Bosons at fillings 1/2, 2 and 10 of the lowest Landau level, with V₀ = 1, V₂ = 0.2, V₄ = 1 and V₆ = 0.5

Spinless bosons on the infinite plane are confined to the lowest Landau level, with ν particles per flux quantum. A pair with relative angular momentum m costs Vₘ, with V₀ = 1, V₂ = 0.2, V₄ = 1 and V₆ = 0.5, and all others zero. We bound e, the least energy per particle, in this projected model.

Bounds are rounded outwards: lower ones down, and upper ones (the trial states' energies) up. Gaps and percentages come from the printed numbers.

The guiding centres Rⱼ have a structure factor s = ⟨|Σⱼ exp(ik·Rⱼ)|²⟩/N ≥ 0, averaged over angles and without the mean density's peak. Write x = k² and [f] = ∫s f exp(−x/2) dx. A particle has on average aₘ = 2ν − 2(−1)ᵐ + [Lₘ] ≥ 0 partners of relative angular momentum m, with Laguerre's Lₘ(x). The statistics make aₘ = 0 for odd m. With U = L₀ + 0.2L₂ + L₄ + 0.5L₆ = 27/10 − (37/5)x + (137/20)x² − (7/3)x³ + (17/48)x⁴ − (1/40)x⁵ + (1/1440)x⁶, e = ½ΣVₘaₘ = 2.7ν − 2.7 + [U]/2. Since s ≥ 0, any W ≤ U has [W] ≤ [U]. A certificate is a W whose moment the constraints bound from below. Interval arithmetic proves each inequality for all x > 0.

ν = 1/2.
W = 0.538L₀ − 0.29L₁ − 0.124L₃ + 0.922L₄ − 0.038L₅ + 0.48L₆ = 1.488 − 5.716x + 11.98x²/2 − 12.784x³/6 + 7.932x⁴/24 − 2.842x⁵/120 + 0.48x⁶/720 ≤ U

x | 0.5 | 1 | 2.1 | 4 | 6.7 | 10 | 14.9
U | 0.442 | 0.147 | 1.686 | 1.278 | −2.191 | 16.48 | 390
W | −0.119 | −0.061 | 1.686 | 1.188 | −2.198 | 15.99 | 390

So [W] = 4.784 − 2.976ν + 0.538a₀ + 0.922a₄ + 0.48a₆, and e ≥ −1.35 + 1.648 = 0.298.

ν = 2.
W = 0.2L₁ − 0.39L₃ + 0.43L₄ − 0.3L₅ + 0.14L₆ = 0.08 − 0.09x + 0.51x²/2 − 1.13x³/6 + 1.03x⁴/24 − 0.54x⁵/120 + 0.14x⁶/720 ≤ U

x | 0.5 | 0.9 | 2 | 4 | 6.4 | 10 | 13.4
U | 0.442 | 0.105 | 1.544 | 1.278 | −2.274 | 16.48 | 158
W | 0.078 | 0.094 | −0.032 | −1.078 | −2.376 | 9.958 | 157

So [W] = 2.12 − 0.16ν + 0.43a₄ + 0.14a₆, and e ≥ 2.7 + 0.9 = 3.6.

ν = 10.
W = 0.14L₁ − 0.34L₃ + 0.35L₄ − 0.18L₅ = −0.03 + 0.38x − 0.72x²/2 + 0.74x³/6 − 0.55x⁴/24 + 0.18x⁵/120 ≤ U

x | 0.5 | 0.8 | 2 | 4 | 6.1 | 12.1
U | 0.442 | 0.106 | 1.544 | 1.278 | −2.171 | 69.41
W | 0.084 | 0.098 | −0.042 | −0.707 | −2.174 | 68.18

So [W] = 1.46 + 0.06ν + 0.35a₄, and e ≥ 24.3 + 1.03 = 25.33.

From above, a condensate with one vortex in each cell of area 2π has e = νΣU(G²) exp(−G²/2), over all reciprocal vectors. The triangular lattice's first shells, of six each, have G² = 4π/√3 times 1, 3 and 4, where U = −1.484, 10230 and 99970. The table sums all shells, unrounded. Laughlin's 1/p state has aₘ = 0 for m < p, so its energy is at most the largest that the constraints then allow.

State | ν = 1/2 | ν = 2 | ν = 10
triangular vortex lattice | 1.96 | 7.84 | 39.2
square vortex lattice | 1.85 | 7.37 | 36.9
Laughlin fluid | 2.75 (1/2) | – | –
domains of Laughlin's 1/2 and a vortex lattice | – | 8.10 (lattice at ν = 9/4) | –

Optimized lower bounds follow, first from the pair constraints up to a given m, and last with one group of them left out.

Constraints | ν = 1/2 | ν = 2 | ν = 10 | Time
m ≤ 6 | 0.29 | 3.67 | 25.4 | 0.04 s
m ≤ 7 | 0.29 | 3.67 | 25.4 | 0.04 s
m ≤ 11 | 0.34 | 4.37 | 27.5 | 0.04 s
m ≤ 15 | 0.35 | 4.46 | 27.8 | 0.06 s
m ≤ 19 | 0.35 | 4.50 | 27.9 | 0.07 s
m ≤ 19 without the statistics' zeros | 0 | 2.18 | 20.0 | –
m ≤ 19 without aₘ ≥ 0 | −1.09 | 3.23 | 26.2 | –

With gaps relative to the best trial energy:
At ν = 1/2, 0.35 ≤ e ≤ 1.85 (81%).
At ν = 2, 4.50 ≤ e ≤ 7.37 (39%).
At ν = 10, 27.9 ≤ e ≤ 36.9 (24%).

The first amplitudes at the relaxations' optima are uncertified, and 0 means under 0.0005.

m | 0 | 2 | 4 | 6
ν = 1/2: aₘ with pair constraints | 0 | 3.52 | 0 | 0
in the best trial state | 1.18 | 2.83 | 1.13 | 1.62
ν = 2: aₘ with pair constraints | 6.87 | 10.72 | 0 | 0
in the best trial state | 4.72 | 11.31 | 4.51 | 6.48
ν = 10: aₘ with pair constraints | 45.50 | 46.32 | 0 | 2.12
in the best trial state | 23.61 | 56.53 | 22.56 | 32.42